Grand potential of free fermions on the kagome lattice with second neighbours at T = 1

The infinite kagome lattice with second neighbours has sites A, B and C in each cell (r₁,r₂). With a bare letter meaning cell 0, the bonds of type 1 are the translates of A–B, A–B(−1,0), A–C, A–C(0,−1), B–C and B–C(1,−1); those of type 2 are the translates of A–B(0,−1), A–B(−1,1), A–C(−1,0), A–C(1,−1), B–C(1,0) and B–C(0,−1). Spinless fermions hop with the one-particle matrix h, whose elements are −3 on type 1 and −1 on type 2, with site energies 1 on A and −1 on B, C measured from the chemical potential. With Boltzmann's constant 1, bound W = −1/6 − T ln 2 − Ω, where Ω is the grand potential per site.

Bounds are rounded outwards (lower ones down, upper ones up), and the gaps between them come from the printed numbers.

Over h's eigenvalues ε, Ω = ⟨ε⟩/2 − T⟨ln 2cosh(ε/2T)⟩. So W is the mean of g(x) = ln cosh((1/2)√x) over the spectrum of x = h². As a sum of T ln(1 + x/ν²) over Matsubara frequencies ν, g has derivatives of alternating sign. The largest absolute row sum of h is 17, so x ≤ 289.

Summing the squares in a row of hᵏ gives the diagonal of h²ᵏ.
At A, h²: 4×3² + 5×1² = 41; h⁴: 41² + 8×15² + 2×12² + 4×10² + 8×3² + 8×1² = 4249; h⁶: 4×303² + 4×198² + 179² + 2×96² + 4×93² + 8×90² + 4×66² + 8×24² + 2×20² + 4×19² + 6×6² + 8×3² + 12×1² = 698497.
At B and C, h²: 4×3² + 5×1² = 41; h⁴: 41² + 2×21² + 6×15² + 4×12² + 2×10² + 8×3² + 8×1² = 4769.

For k = 0, 1, …, the moments mₖ = ⟨xᵏ⟩ begin 1, 41, 13787/3, 782513, 156493209, 101004110563/3. The means of (289 − x)xᵏ begin 248, 21760/3, 1636904/3, 69653048, 34675501640/3.

A Gauss, Radau or Lobatto rule replaces the spectrum by a few weighted nodes with the same moments up to order K, fixing none, one or both ends of x's range as nodes. The others are the roots of a polynomial that is orthogonal under the weight which vanishes at those ends. The rule integrates a Hermite interpolant of g, whose remainder has one sign, so rules with a node at 0 give lower bounds and the others upper bounds.
K = 1: Lobatto gives (248/289) g(0) + (41/289) g(289), so W ≥ 1.107.
   Gauss gives g(41), so W ≤ 2.511.
K = 2: Radau gives 0.6342 g(0) + 0.3658 g(112.1), so W ≥ 1.682.
   Radau gives 0.95475 g(2720/93) + 0.045246 g(289) ≈ 1.9242 + 0.3532, so W ≤ 2.278.
K = 3: Lobatto gives 0.5245 g(0) + 0.4510 g(75.23) + 0.02446 g(289) ≈ 0 + 1.643 + 0.191, so W ≥ 1.834.
   Gauss, from the roots of 3279x² − 668352x + 12333241, gives 0.8742 g(20.52) + 0.12581 g(183.31) ≈ 1.3834 + 0.7645, so W ≤ 2.148.
K = 4: Radau, from the roots of x² − 257.236x + 9747.81, gives 0.3895 g(0) + 0.5328 g(46.19) + 0.07766 g(211.0) ≈ 0 + 1.442 + 0.510, so W ≥ 1.952.
   Radau, from the roots of x² − 161.01x + 2508.9, gives 0.8281 g(17.48) + 0.15915 g(143.53) + 0.01274 g(289) ≈ 1.1697 + 0.8430 + 0.0995, so W ≤ 2.113.

Gaps are relative to the last row's midpoint, W ≈ 2.04, and some odd K are skipped.
K | W ≥ | W ≤ | gap/W
5 | 1.983 | 2.079 | 4.7%
6 | 2.010 | 2.066 | 2.7%
7 | 2.019 | 2.053 | 1.7%
8 | 2.028 | 2.049 | 1.0%
10 | 2.0343 | 2.0423 | 0.39%
12 | 2.0364 | 2.0397 | 0.16%
14 | 2.0373 | 2.0387 | 0.069%
16 | 2.03768 | 2.03822 | 0.026%
18 | 2.03782 | 2.03805 | 0.011%
20 | 2.037884 | 2.037980 | 0.0047%
These rules and 20 exact moments took 0.3 s. The high-temperature series begins with about 5.125 − 23.94 + 271.7 − 4124 ≈ −3871, with growing terms. At K = 8, knowing only x ≤ 578 gives W ≤ 2.051, and having no ceiling W ≤ 2.053, which multiply the gap by 1.1 and 1.2.

Now reverse the hopping's sign on the A–B(−1,0) and B–C(0,−1) bonds.
At A, h²: 4×3² + 5×1² = 41; h⁴: 41² + 15² + 3×10² + 5×9² + 8² + 2×6² + 10×3² + 8×1² = 2845.
At B, h²: 4×3² + 5×1² = 41; h⁴: 41² + 2×15² + 10² + 5×9² + 2×8² + 6² + 9×3² + 8×1² = 2889.
At C, h²: 4×3² + 5×1² = 41; h⁴: 41² + 3×15² + 2×10² + 4×9² + 8² + 3×6² + 9×3² + 8×1² = 3141.
The moments become 1, 41, 8875/3, 240377, 21196089, 1995190321, …, first differing at m₂. With the same K for both models, it takes K = 5 to prove that this lowers Ω, by W ≥ 2.093 against the old bound, W ≤ 2.079.